Boundary terms in a cluster bound for the Kondo lattice model on the comb at n = 1

Spin-½ electrons move on an infinite one-dimensional lattice with sites A and B in each cell. Each site i also has a localized spin ½, labelled i′. Each cell's bonds, with the far end's cell offset in brackets, are of two types:
  α (backbone): A–A(1)
  β (teeth): A–B
Coordination numbers are 3 for A, and 1 for B.

  H = −Σ_bonds t T_ij + Σ_sites J_K S_i·S_i′,

with T_ij = Σ_σ (c†_iσ c_jσ + h.c.) and S_i the spin at i. Here t = 1 and J_K = 1. There is n = 1 electron per site, and e is the ground-state energy per site.

Take the cluster A0 B0 A1 A2, with sites numbered 1 to 4 in that order. Sites are named by position, so B1 is site B of cell 1. Which equalities between the means of equivalent operators raise its lower bound on e most, once the weights of H's own terms are optimized?

Bounds are rounded outwards (lower ones down, upper ones up). Gaps and percentages come from the printed numbers.

Averaging a ground state over the lattice's symmetries keeps its energy and gives equivalent terms equal means. So if a cluster operator h has the same total coefficient, for each type of term, as one cell of H, then 2e = ⟨h⟩, which is at least the lowest level λ of h over all sectors of particle number and Sᶻ. Particle–hole symmetry makes a chemical potential unnecessary. A cluster's means refer to the lowest state of h, or to a mixture if there are several. The cluster has the bonds α 13 34, β 12. Equal weights give
  h = −0.5(T_13 + T_34) − T_12 + (1/3)(S_1·S_1′ + S_3·S_3′ + S_4·S_4′) + S_2·S_2′,
and e ≥ −1.6743. The largest sector has 346 states. Some of the means that should agree are (uncertified)
  S_1·S_1′ −0.179, S_3·S_3′ −0.181, S_4·S_4′ −0.232;
  T_13 0.697, T_34 1.706.
The optimized weights round to
  h = −0.78 T_13 − 0.22 T_34 − T_12 + 0.64 S_1·S_1′ + 0.36 S_3·S_3′ + S_2·S_2′.
With 0, 1, 2, … electrons the lowest levels are about 0.00, −1.66, −2.71, −3.109, −3.158, −3.109, −2.71, −1.66, 0.00. The proved minimum gives e ≥ −3.1577/2 ≥ −1.5789. A separate certificate, not shown, has less rounded coefficients, and its own minimum over all particle numbers gives −1.5788.

Upper bounds come from trial states. Uncorrelated sites, filled at random so as to minimize just the on-site terms, have energy −0.75. A Fermi sea among frozen local spins (hardly any net spin) gives e ≤ −1.2523. Matrix-product states of bond dimension 16, 40 and 100 give e ≤ −1.3533, −1.3637 and −1.3648. A gap is the distance from a lower bound to −1.3648, relative to the energy −0.75 + 1.3648 = 0.6148 gained over the uncorrelated sites.

If operators F and G are equivalent in the lattice, a multiple of F − G may be added to h, and the best one forces ⟨F⟩ = ⟨G⟩. We write q_i = n_i − 1, Y_ij = Σ_σ (c†_iσ c_jσ + h.c.)(n_i,−σ − n_j,−σ)² and S_ij = ½ c†_i σ c_j + h.c. (σ being the Pauli matrices). For the five types of operator whose means disagree most, among simple ones on up to three orbitals, imposing just the most violated relation gives
  S_1·S_4′ − S_1′·S_4, with mean 0.295: e ≥ −1.5674;
  q_1² T_34 − q_4² T_13, with mean 0.260: e ≥ −1.5730;
  S_1′·S_14 − S_4′·S_14, with mean 0.237: e ≥ −1.5723;
  q_1² − q_4², with mean 0.181: e ≥ −1.5729;
  q_4² S_1·S_4′ − q_1² S_1′·S_4, with mean 0.150: e ≥ −1.5675.
Each step below makes such trials and keeps the best, reoptimizing all coefficients. An arrow is a translation, and ~ another symmetry.
step | F | G | their sites | ⟨F⟩, ⟨G⟩ before | both after | lower bound | its rise as a share of the starting gap
1 | S_1·S_4′ | S_1′·S_4 | A0 A2 ~ A0 A2 | −0.028, −0.323 | −0.057 | −1.5674 | 5.3%
2 | Y_34 | Y_13 | A1 A2 → A0 A1 | 1.013, 0.910 | 0.902 | −1.5642 | 1.5%
3 | S_3′·S_4′ | S_1′·S_3′ | A1 A2 → A0 A1 | −0.285, −0.471 | −0.407 | −1.5637 | 0.2%
4 | S_1′·S_14 | S_4′·S_14 | A0 A2 ~ A2 A0 | 0.146, 0.095 | 0.120 | −1.5631 | 0.3%
5 | S_1′·S_3 | S_3·S_4′ | A0 A1 ~ A1 A2 | 0.088, 0.073 | 0.080 | −1.5618 | 0.6%
6 | q_4² S_1′·S_3′ | q_1² S_3′·S_4′ | A2 A0 A1 ~ A0 A1 A2 | −0.153, −0.177 | −0.173 | −1.5616 | 0.1%
7 | S_3′·S_4 | S_1·S_3′ | A1 A2 ~ A0 A1 | 0.093, 0.075 | 0.079 | −1.5615 | 0.05%
8 | q_3² S_3′·S_4′ | q_1² S_1′·S_3′ | A1 A2 → A0 A1 | −0.191, −0.202 | −0.198 | −1.5613 | 0.1%
9 | q_3² S_1·S_3′ | q_3² S_3′·S_4 | A1 A0 ~ A1 A2 | 0.014, 0.010 | 0.012 | −1.5611 | 0.1%

At step 5 the largest mismatch, 0.039 between q_1² T_34 and q_4² T_13, would have gained 0.0001, against 0.0013 for the one kept.

Optimizing the weights of H's terms imposes 3 relations and gives −1.5788. Whole families (on any orbitals, primed or not), with P_ij = c†_i↑ c†_i↓ c_j↓ c_j↑ + h.c. and X_ij = Σ_σ (c†_iσ c_jσ + h.c.)(n_i,−σ − ½), add to that:
family | more relations | lower bound | share of that gap closed
+ q_k² S_i·S_j | 17 | −1.5636 | 7.1%
+ S_i·S_j | 6 | −1.5658 | 6.1%
+ S_k·S_ij | 1 | −1.5723 | 3.0%
+ Y_ij | 1 | −1.5725 | 2.9%
+ q_i² | 2 | −1.5729 | 2.8%
+ q_k² T_ij | 1 | −1.5730 | 2.7%
+ q_i² q_j² | 1 | −1.5759 | 1.4%
+ X_ij | 1 | −1.5769 | 0.9%
+ the families on up to two orbitals together | 13 | −1.5632 | 7.3%
+ the families on up to three orbitals together | 32 | −1.5601 | 8.7%
The single families' largest mismatches at the optimized weights are q_4² S_1·S_4′ −0.007 against q_1² S_1′·S_4 −0.157; S_1·S_4′ −0.028 against S_1′·S_4 −0.323; S_1′·S_14 0.280 against S_4′·S_14 0.043; Y_34 1.027 against Y_13 0.927; q_1² 0.455 against q_4² 0.274; q_1² T_34 0.524 against q_4² T_13 0.264; q_1² q_3² 0.256 against q_3² q_4² 0.210; X_41 0.112 against X_14 0.062.
The families q_i q_j and P_ij, with two relations in all, gain next to nothing alone and have no row. The last row took 0.8 s from a warm start, and the nine chosen relations reach 95% of its gain over their starting point.

The gap 0.1953 of the best bound splits among the terms of H by the difference of their uncertified means:
term | coefficient per site | mean in the bound | in the best trial state | part of the gap
S_i·S_i′ on A | 0.5 | −0.1662 | −0.2403 | −0.037
S_i·S_i′ on B | 0.5 | −0.3939 | −0.4394 | −0.023
T_ij on α bonds | −0.5 | 1.2213 | 0.8036 | 0.209
T_ij on β bonds | −0.5 | 1.3387 | 1.2464 | 0.046

Result: −1.5601 ≤ e ≤ −1.3648, a gap of 32%. The lower bound comes from adding the families on up to three orbitals together, by a separate certificate that is not shown. The best mean-field energy found, −1.2523, is too high by 0.1125 to 0.3078.